The ground-state spin of Fe₁₅ as a triangle between two hexagons

All 15 sites are Fe³⁺ (s = 5/2). H = Σ J Sᵢ·Sⱼ over 24 bonds (model values, cm⁻¹):
J = 50 on 1–6, 2–3, 4–5, 7–12, 8–9, 10–11
J = 30 on 1–3, 1–5, 3–5, 7–9, 7–11, 9–11
J = 20 on 1–2, 2–13, 3–4, 4–14, 5–6, 6–15, 7–8, 8–13, 9–10, 10–14, 11–12, 12–15
Without diagonalizing, which total spin from 1/2 to 75/2 has the least energy E(S)? M is the total Sᶻ.

Bounds are rounded outwards (lower ones down, upper ones up). Differences and the percentage come from the printed bounds.

Lieb–Mattis fails on the loop 1–2–3–1, with its 3 antiferromagnetic bonds. A best collinear state turns 3, 4, 6, 9, 10, 12, 13 down and frustrates 1–2, 1–5, 3–4, 7–8, 7–11, 9–10, for an energy −4500 + 2×875 = −2750 and |M| = 5/2. A matrix-product state certifies E(1/2) ≤ −3498.9. Any sector with a lower bound above that is out.

Split H − 125M into solvable pieces, whose minima add up to a lower bound. S(A) sums the spins on the sites A, and a ⊗ b → c gives the sizes of two spins and of their sum. M′ is a piece's own M:
  30 S₁·S₆ − 30M′ is least at 5/2 ⊗ 5/2 → 0: 30×(−8.75) − 30×0 = −262.5; likewise S₂·S₃, S₄·S₅, S₇·S₁₂, S₈·S₉ and S₁₀·S₁₁
  20 S₂·S₁₃ − 60M′ is least at 5/2 ⊗ 5/2 → 2: 20×(−5.75) − 60×2 = −235; likewise S₄·S₁₄, S₆·S₁₅, S₈·S₁₃, S₁₀·S₁₄ and S₁₂·S₁₅
  10 S(1,2,3)² − 35M′ is least at spin 3/2: 10×3.75 − 35×(3/2) = −15; likewise S(1,5,6)², S(3,4,5)², S(7,8,9)², S(7,11,12)² and S(9,10,11)²
  5 S(1,3,5)² − 25M′ is least at spin 3/2: 5×3.75 − 25×(3/2) = −18.75; likewise S(7,9,11)²
Bonds in several pieces get their full J: 20 + 10 = 30 on 1–3; 30 + 20 = 50 on 1–6 (and bonds equivalent by symmetry). The pieces' fields total 2×35 + 30 + 25 = 125 on 1, 3, 5, 7, 9, 11; 60 + 35 + 30 = 125 on 2, 4, 6, 8, 10, 12; 2×60 = 120 on 13, 14, 15. The field missing on single spins costs at most 3×5×(5/2) = 37.5. Subtract the squares' s(s+1) terms, 1837.5. The sum is −6×262.5 − 6×235 − 6×15 − 2×18.75 − 37.5 − 1837.5 = −4987.5, so at M = S, E(S) ≥ −4987.5 + 125S. That reaches −3498.9 at S ≈ 11.91, and excludes S ≥ 25/2.

A moment bound minimizes ⟨H⟩ requiring only ⟨O†O⟩ ≥ 0 for spin polynomials O of a given degree (at degree 3, scalars and vectors on connected sites), and that S² acts as S(S+1) in the moments used. Optimality adds two facts about a sector's lowest state: ⟨[H, Sᵢ·Sⱼ×Sₖ]⟩ = 0, and ⟨[O, [H, O]]⟩ ≥ 0 for O = Σ c Sᵢ·Sⱼ. Certified bounds on E(S) (costs are for S = 1/2), with a dash where one wasn't run:
S | multiplets | degree 1 (19 moments, <0.1 s) ≥ | degree 2 (962, 3 s) ≥ | + optimality (962, 4 s) ≥ | + degree 3 (3244, 25 s) ≥ | trial ≤
1/2 | 6.1×10⁸ | −4122.9 | −3537.9 | −3531.7 | −3511.0 | −3498.9
3/2 | 1.2×10⁹ | −4110.3 | −3528.0 | −3521.6 | −3500.6 | −3484.2
5/2 | 1.7×10⁹ | −4089.3 | −3510.0 | −3503.2 | −3481.8 | –
7/2 | 2.1×10⁹ | −4059.5 | −3483.0 | – | – | –
9/2 | 2.3×10⁹ | −4020.8 | −3446.1 | – | – | –
11/2 | 2.5×10⁹ | −3972.9 | −3398.7 | – | – | –
13/2 | 2.5×10⁹ | −3915.9 | −3340.4 | – | – | –
15/2 | 2.5×10⁹ | −3849.7 | −3271.4 | – | – | –
17/2 | 2.3×10⁹ | −3774.2 | −3191.8 | – | – | –
19/2 | 2.1×10⁹ | −3689.3 | −3101.6 | – | – | –
21/2 | 1.8×10⁹ | −3595.1 | −3000.8 | – | – | –
23/2 | 1.5×10⁹ | −3491.3 | – | – | – | –
The spins not listed are already excluded.

Degree 1 removes S = 23/2; degree 2 removes S = 7/2 to 21/2; optimality removes none; degree 3 removes S = 5/2. E(1/2) is enclosed to 12.1 cm⁻¹ (0.35% of 3498.9). The bounds don't decide between S = 1/2 and 3/2. The trial energy for S = 3/2 is 14.7 cm⁻¹ above that for 1/2, and E(3/2) is enclosed to 16.4. The collinear 5/2 is ruled out.

Uncertified, symmetrized ⟨Sᵢ·Sⱼ⟩ at S = 1/2 in the last relaxation (trial state in brackets), for one bond of each symmetry class: 0.79 (0.87) on 1–2, −3.18 (−3.17) on 1–3, −7.37 (−7.38) on 1–6, −6.86 (−6.83) on 2–13.